O(3) quantum rotors on the square–octagon lattice

Each site of the infinite square–octagon lattice (the 4.8.8 tiling, whose squares are joined by link bonds) has a unit vector n with 3 components, whose squared angular momentum L² has levels l(l + 1). A site has 2 square bonds and 1 link bond.
H = ½ Σ L_i² − 2 Σ_square n_i·n_j − 0.2 Σ_link n_i·n_j.
Bound the ground-state energy per site, e.

Bounds are rounded outwards (lower ones down, upper ones up). Gaps come from the printed bounds.

Write the coupling as −2.1n·γn, where the matrix γ has 10/21 on square bonds and 1/21 on link bonds. Then −1 ≤ γ ≤ 1, and dropping L² gives e ≥ −2.1. Next give each bond the share |γ_ij| of its ends' kinetic energy. Its ground state is rotation invariant, and there it is |γ_ij| times the pendulum L² − 4.2 cos θ, with cos θ = n_i·n_j, which is tridiagonal on the zonal harmonics C_l, since cos θ C_l = ((l + 1)C_(l+1) + l C_(l−1))/(2l + 1). Its off-diagonal entries are negative, so putting any positive numbers in place of the C_l bounds it by the least ratio of a row's value to its C_l. Successive ratios C_l/C_(l−1) = 0.437, 0.224, 0.133, 0.0958, 1, 1, … give at least −1.836. The shares add up to ½ per site, so e ≥ −0.918.

Completing a square gives L_i² ≥ div F_i − F_i² for any tangent field F_i. For a matrix B = b(γ), let F_i be the part of (Bn)_i tangent to the sphere, and s = n_i·(Bn)_i. Then L_i² ≥ 2(B_ii − s) + s² − (Bn)_i², and s² − 2s ≥ −1. What is left of H is a quadratic form in unit vectors, which its extreme eigenvalue bounds, so
e ≥ tr b − 1/2 − ½ max(b² + 4.2γ),
with the trace taken per site and the maximum over −1 ≤ γ ≤ 1. Closed walks, with steps u = 10/21 and v = 1/21, give tr γ² = 2u² + v² = 67/147, tr γ⁴ = 8u⁴ + 8u²v² + v⁴ = 1649/3969 and tr γ⁶ = 32u⁶ + 60u⁴v² + 18u²v⁴ + v⁶ ≈ 0.380, while tr γ = tr γ³ = tr γ⁵ = 0.
b = 1.78 − 1.18γ has tr b = 1.78 and b² + 4.2γ = 3.1684 − 0.0008γ + 1.3924γ² ≤ 4.562, so e ≥ −1.001.
b = 2.05 − 1.2γ − 0.42γ² has tr b ≈ 1.85857 and b² + 4.2γ = 4.2025 − 0.72γ − 0.282γ² + 1.008γ³ + 0.1764γ⁴ ≤ 4.386, so e ≥ −0.835.
b = 2.08 − 1.01γ − 0.44γ² − 0.27γ³ has tr b ≈ 1.87946 and b² + 4.2γ = 4.3264 − 0.0016γ − 0.8103γ² − 0.2344γ³ + 0.739γ⁴ + 0.2376γ⁵ + 0.0729γ⁶ ≤ 4.33, so e ≥ −0.786.
The spherical model's b = √(4.20644 − 4.2γ) has tr b ≥ 1.8491 by Gauss quadrature, so e ≥ −0.755.

From above, independent rotors with |ψ|² = exp(κ cos θ) have ⟨cos θ⟩ = m(κ) = coth κ − 1/κ and energy ¼κm − 2.1m². At κ = 3.4, m = 0.7081 and e ≤ −0.451. Let |ψ|² be the distribution of the directions of Gaussian vectors, each component with covariance R = (4.2 + 0.14 − 4.2γ)^(−1/2). Their correlation ρ ≥ 0.4670 and 0.08000 across bonds gives ⟨n_i·n_j⟩ = (8/(3π))ρ ₂F₁(½, ½; 5/2; ρ²) ≥ 0.4057 and 0.06794. The kinetic energy is ⅛ of the Fisher information under rotations, which forgetting the lengths can't raise. So it is at most ¾(R_ii (R⁻¹)_ii − 1) ≤ 0.3600, and e ≤ 0.3600 − 2 × 0.4057 − 0.1 × 0.06794 ≤ −0.458.

The table collects the lower bounds, by the degree of b. Gaps to −0.458 are relative to the best trial state's |e|, 0.458.
method | e ≥ | gap | seconds
single bonds | −0.918 | 100% | –
degree 1 | −1.001 | 119% | 0.005
degree 2 | −0.835 | 82% | 0.008
degree 3 | −0.786 | 72% | 0.01
degree 5 | −0.777 | 70% | 0.02
degree 8 | −0.757 | 65% | 0.08
square root | −0.755 | 65% | 0.2
So −0.755 ≤ e ≤ −0.458. Second-order perturbation theory gives −(4 + 1/2 × 0.04)/6 ≈ −0.670, which isn't excluded. Spin waves give −2.1 + 1.846 ≈ −0.25, above a trial state.

With N components, the coupling scaled as N(N − 1), and the better lower bound's gap relative to the size of the upper bound:
N | factor | e ≥ (bonds) | e ≥ (square root) | e ≤ | state | gap
2 | 1/3 | −0.320 | −0.293 | −0.171 | product | 71%
5 | 10/3 | −2.95 | −2.26 | −1.69 | Gaussian | 34%
9 | 12 | −10.38 | −7.60 | −6.50 | Gaussian | 17%
16 | 40 | −34.15 | −24.44 | −22.42 | Gaussian | 9.0%
32 | 496/3 | −139.97 | −98.79 | −94.67 | Gaussian | 4.4%